Covering a molecule with small reduced density matrices: 6 electrons in 5 orbitals of hydrogen peroxide with its O1–O2–H4 angle at 140°

Hydrogen peroxide (H₂O₂, SMILES OO, with its heavy atoms numbered from the left), with its O1–O2–H4 angle set to 140°. Bond lengths in Å: O1–O2 1.42; O2–H4 0.97. We keep 6 electrons in 5 delocalized RHF/cc-pVDZ orbitals, named by their main parts, and freeze the other 12. Filled in the mean field: 1 = σ(O2–H4) + σ(O1–O2), 2 = σ(O2–H4) − σ(O1–O2), 3 = p(O2). Empty: 4 = σ*(O1–O2) − σ*(O2–H4), 5 = σ*(O1–O2) + σ*(O2–H4).

H = Σ h_pq E_pq + ½ Σ (pq|rs)(E_pq E_rs − δ_qr E_ps), where E_pq = a_p†a_q + b_p†b_q, and a and b annihilate up and down electrons. Our bounds are for this finite model, defined by these rounded integrals, with h_pq = h_qp, (pq|rs) = (qp|rs) = (rs|pq) and all others zero. Repulsion integrals under 3 were replaced by their mean field. All energies are in millihartree.
h11 = −4292, h22 = −3646, h33 = −3692, h44 = −2792, h55 = −2725, h12 = −79, h14 = 599, h15 = −238, h24 = −268, h25 = −622, h45 = −155
(11|11) = 779, (11|22) = 621, (11|33) = 679, (11|44) = 582, (11|55) = 619, (22|22) = 625, (22|33) = 580, (22|44) = 567, (22|55) = 571, (33|33) = 782, (33|44) = 523, (33|55) = 591, (44|44) = 579, (44|55) = 515, (55|55) = 633
(12|12) = 143, (13|13) = 91, (14|14) = 122, (15|15) = 65, (23|23) = 25, (24|24) = 126, (25|25) = 130, (34|34) = 31, (35|35) = 22, (45|45) = 116
(11|12) = 47, (11|14) = −154, (11|15) = 58, (11|24) = 63, (11|25) = 117, (22|12) = −20, (22|14) = −55, (22|15) = 43, (22|25) = 80, (22|45) = 64, (33|12) = 30, (33|14) = −153, (33|15) = 61, (33|24) = 77, (33|25) = 168, (33|45) = 27, (44|12) = −51, (44|14) = −56, (44|15) = 34, (44|24) = −34, (44|25) = 31, (44|45) = 73, (55|12) = 73, (55|14) = −63, (55|15) = 28, (55|24) = 74, (55|25) = 92, (55|45) = −25
(12|14) = 5, (12|15) = 9, (12|24) = 72, (12|25) = 14, (12|45) = −102, (13|23) = 8, (13|34) = −43, (13|35) = 14, (14|15) = −26, (14|24) = −52, (14|25) = −91, (14|45) = −7, (15|24) = −36, (15|25) = 44, (15|45) = 29, (23|34) = 8, (23|35) = 18, (24|25) = 52, (24|45) = −77, (25|45) = 23

We want to raise a lower bound on the energy E of the lowest singlet by treating small clusters of orbitals exactly. Which clusters should they be, and how much does it matter that they agree where they overlap? The variational 2-RDM (two-electron reduced density matrix) lower bound, or bootstrap, is a semidefinite program. Its unknowns are the one- and two-body moments (expectation values), and it minimizes ⟨H⟩ under conditions that the true state meets. The moments that it finds, the minimizer, need not be those of any state. They can be taken real, and averaged over spin rotations and the changes of orbitals' signs that leave H unchanged. We start with the sum rules ⟨N⟩ = 6, ⟨E_pq N⟩ = 6⟨E_pq⟩ and ⟨S²⟩ = 0, and with ⟨O†O⟩ ≥ 0 for every O that removes two electrons (the P condition), adds two (Q) or moves one (G). At each step we try several further conditions, and keep the cheapest that gains at least nine tenths as much as the best.

For orbital 1, say, n1 = E11, m1 = 2 − n1, S1 is its spin, and z1, s1 and d1 project on zero, single and double occupation. A configuration lists the number of electrons in each orbital. The upper bound comes from a trial state, here the lowest singlet eigenvector, at −14122.334. Its main configurations, with their weights rounded down, are 22200 97.2%, 20220 0.84%, 11211 0.60%, 20202 0.37%, 02220 0.28%, 11220 0.22%. Numbers are computed in floating point unless they are called proved. Proved bounds are rounded outwards. Unproved energies and gains can be off by 1 in their last digit, as we round them so that they add up. Working uses the printed numbers, an expectation value given without working uses the unrounded moments, and a 0 may be a small number rounded.

Step 1. P, Q and G give −14123.403, which leaves a gap of 1.069. We show a few of the moments, rounded, in units of 10⁻⁵. We mostly pick ones that differ a lot from the trial state's, or that a test below depends on.
moment | meaning | trial state | minimizer
m3 | holes in p(O2) | 164 | 304
z3 | p(O2) empty | 82 | 146
m2m3 | holes in orbital 2 times holes in p(O2) | 5 | 193
S3·S4 | spin correlation of p(O2) and orbital 4 | 0 | −23
S3·S5 | spin correlation of p(O2) and orbital 5 | 0 | 18
E41² | a pair from orbital 1 to orbital 4 | −10711 | −11858
E52² | a pair from orbital 2 to orbital 5 | −12237 | −13145
Against the trial state, the minimizer changes the terms of H that move no electrons by +1.62. Among the others, it saves most on moving a pair from orbital 1 to orbital 4 (−1.40), then a pair from orbital 2 to orbital 5 (−1.18), then a pair from p(O2) to orbital 4 (−0.48).

Erdahl's T1 condition is ⟨O†O + OO†⟩ ≥ 0 for any sum O of products of three annihilators. The three-body terms cancel. T2 is like T1, but for products of a creator followed by two annihilators. The negative eigenvalues of the whole T1 matrix, over spin orbitals, add up to −1005 in those units, with most weight on products of the orbitals 245 (16%), 125 (15%), 345 (10%) and 155 (7%). Those of T2 add up to −6658, led by 2†35 (5%), 4†15 (5%), 5†25 (4%) and 5†45 (4%).

To find the numbered tests, we scan thousands of simple inequalities at the minimizer, and pick a few that it breaks, favouring short ones with a large estimated gain.

(1) An odd number of electrons in orbital 4 leaves a net spin. With Y = n4 − 1 and T = 2 S3 + S4, Y + 2Tz is odd, so its square is at least 1, and averaging over rotations gives 3Y² + 4T² ≥ 3.
⟨Y²⟩ = ⟨1 − n4 + 2 d4⟩ = 100000 − 3794 + 2(1531) = 99268
⟨T²⟩ = ⟨3 s3 + ¾ s4 + 4 S3·S4⟩ = 3(12) + ¾(732) + 4(−23) = 493
⟨3Y² + 4T² − 3⟩ = 3(99268) + 4(493) − 300000 = −224, which is impossible. The trial state gives 0.

(2) The spin of orbital 5 can couple to p(O2) only while that holds one electron, and S3·S5 is −¾ in a singlet and ¼ in a triplet. So S3·S5 ≤ ¼ s3.
⟨¼ s3 − S3·S5⟩ = ¼(12) − 18 = −15, which is impossible. The trial state gives 0.

We can ask that a few orbitals have a positive reduced density matrix, with only the electron numbers and spins that the other orbitals can complete. Its higher moments are new unknowns, shared with any other condition on those orbitals.
A condition's cost is its number of Lagrange multipliers: one for an equation or inequality, and r(r + 1)/2 for each spin block with r rows, which makes 1000 for P, Q and G. Its least eigenvalue is that of its matrix at the current minimizer, in the moments' units, with a row for each distinct product of operators. Its gain is the rise in the bound when we add it and solve again. A density matrix has a row for each allowed state. Higher moments are chosen to make the least eigenvalue as large as possible, even where kept conditions share them.
We rank the small sets of orbitals by an estimate of their gain, and try the leading ones and a few others.
condition | cost | least eigenvalue | gain
density matrix of {3,4} | 15 | −2.4 | 0.004
density matrix of {3,5} | 15 | −7.3 | 0.005
density matrix of {1,2,4} | 91 | −8.5 | 0.128
density matrix of {1,2,5} | 91 | −6.7 | 0.223
density matrix of {2,3,5} | 91 | −2.8 | 0.021
density matrix of {2,4,5} | 91 | −10 | 0.228
We keep the density matrix of {2,4,5}, and the gap falls to 0.841.

T2′ extends T2 by letting each of its two squares add its own single annihilators, on any of the same orbitals, to O. Braces limit O to some orbitals. Doublet or quartet limits O to that spin.
How much of that density matrix was needed? Each of these follows from it, and is tried in its place.
condition | cost | least eigenvalue | gain | part of its gain
T1 on {2,4,5} | 37 | −49 | 0.035 | 15%
quartet T2 on {2,4,5} | 45 | −50 | 0.102 | 45%
density matrices of {2,4}, {2,5} and {4,5} | 45 | −5.6 | 0.002 | 1%
T2′ on {2,4,5} | 606 | −116 | 0.146 | 64%
T1 on {2,4,5} plus T2′ on {2,4,5} | 643 | – | 0.146 | 64%

Step 2.
moment | meaning | trial state | minimizer
m3 | holes in p(O2) | 164 | 241
z3 | p(O2) empty | 82 | 114
m3n5 | holes in p(O2) times electrons in orbital 5 | 51 | 215
S1·S3 | spin correlation of orbital 1 and p(O2) | 0 | 15
E41² | a pair from orbital 1 to orbital 4 | −10711 | −11944

(3) W = S3·S5 − 3 S1·S3 vanishes unless p(O2) has an unpaired electron. If only orbital 5 has one too, W ≥ −¾, and if only 1 has, W ≥ −¾. If both have, W is −½ in the quartet and ½ ± ½√13 in the doublets. So, rounding down, W ≥ −(11/8) s3.
⟨(11/8) s3 + S3·S5 − 3 S1·S3⟩ = (11/8)(13) + (−18) − 3(15) ≈ −45, which is impossible. The trial state gives 0.

An independent density matrix keeps its higher moments to itself, which matters only if it has two or more orbitals in common with another.
condition | cost | least eigenvalue | gain if independent | gain
density matrix of {1,2,3} | 91 | −2.3 | – | 0.027
density matrix of {1,2,4} | 91 | −5.0 | 0.169 | 0.196
density matrix of {1,2,5} | 91 | −5.5 | 0.103 | 0.128
density matrix of {1,3,5} | 91 | −1.9 | – | 0.015
density matrix of {3,4,5} | 91 | −2.2 | 0.021 | 0.024
We keep the density matrix of {1,2,4}, and the gap falls to 0.645.

Step 3.
moment | meaning | trial state | minimizer
m3 | holes in p(O2) | 164 | 241
z3 | p(O2) empty | 82 | 110
m3n5 | holes in p(O2) times electrons in orbital 5 | 51 | 245
S2·S3 | spin correlation of orbital 2 and p(O2) | 0 | 11
E41² | a pair from orbital 1 to orbital 4 | −10711 | −11439

The negative eigenvalues of T1 add up to −614, led by 145 (13%), 125 (12%), 124 (10%) and 245 (9%). Those of T2 add up to −3675, led by 4†25 (6%), 2†14 (5%), 1†25 (4%) and 1†15 (4%).

(4) The spin of orbital 2 can couple to p(O2) only while that holds one electron. So S2·S3 ≤ ¼ s3.
⟨¼ s3 − S2·S3⟩ = ¼(21) − 11 = −5.75, which is impossible. The trial state gives 0.

condition | cost | least eigenvalue | gain if independent | gain
density matrix of {2,3} | 15 | −2.9 | – | 0.002
density matrix of {1,2,3} | 91 | −1.8 | 0.028 | 0.035
density matrix of {1,2,5} | 91 | −2.1 | 0.027 | 0.053
density matrix of {1,3,4} | 91 | −1.5 | 0.024 | 0.025
density matrix of {2,3,5} | 91 | −1.3 | 0.013 | 0.014
We keep the density matrix of {1,2,5}, and the gap falls to 0.592.

In one more step we solve with 5 conditions, but the one that we would keep narrows the gap by only 4%. We stop without it.

These three additions cost 273. Leaving out each addition in turn would lose 0.212, 0.121 and 0.053. For comparison, P, Q and G would leave 0.489 with the density matrices of all triples at a cost of 910, or 0.214 with all of T1 at a cost of 875, or 0.001 with all of T2′ at a cost of 10455.

For the conditions that we kept, the Lagrange multipliers write H as a constant plus terms with nonnegative expectation values (a sum-of-squares certificate, too long to print). Rounding them and the trial state, checking in exact arithmetic and rounding the result outwards proves −14122.927 ≤ E ≤ −14122.334.
Evaluating the certificate in the trial state shows where the remaining gap is, rounded so as to add up: 0.048 in P, 0.138 in Q, 0.370 in G, 0.019 in the density matrix of {2,4,5}, 0.015 in the density matrix of {1,2,4} and 0.002 in the density matrix of {1,2,5}.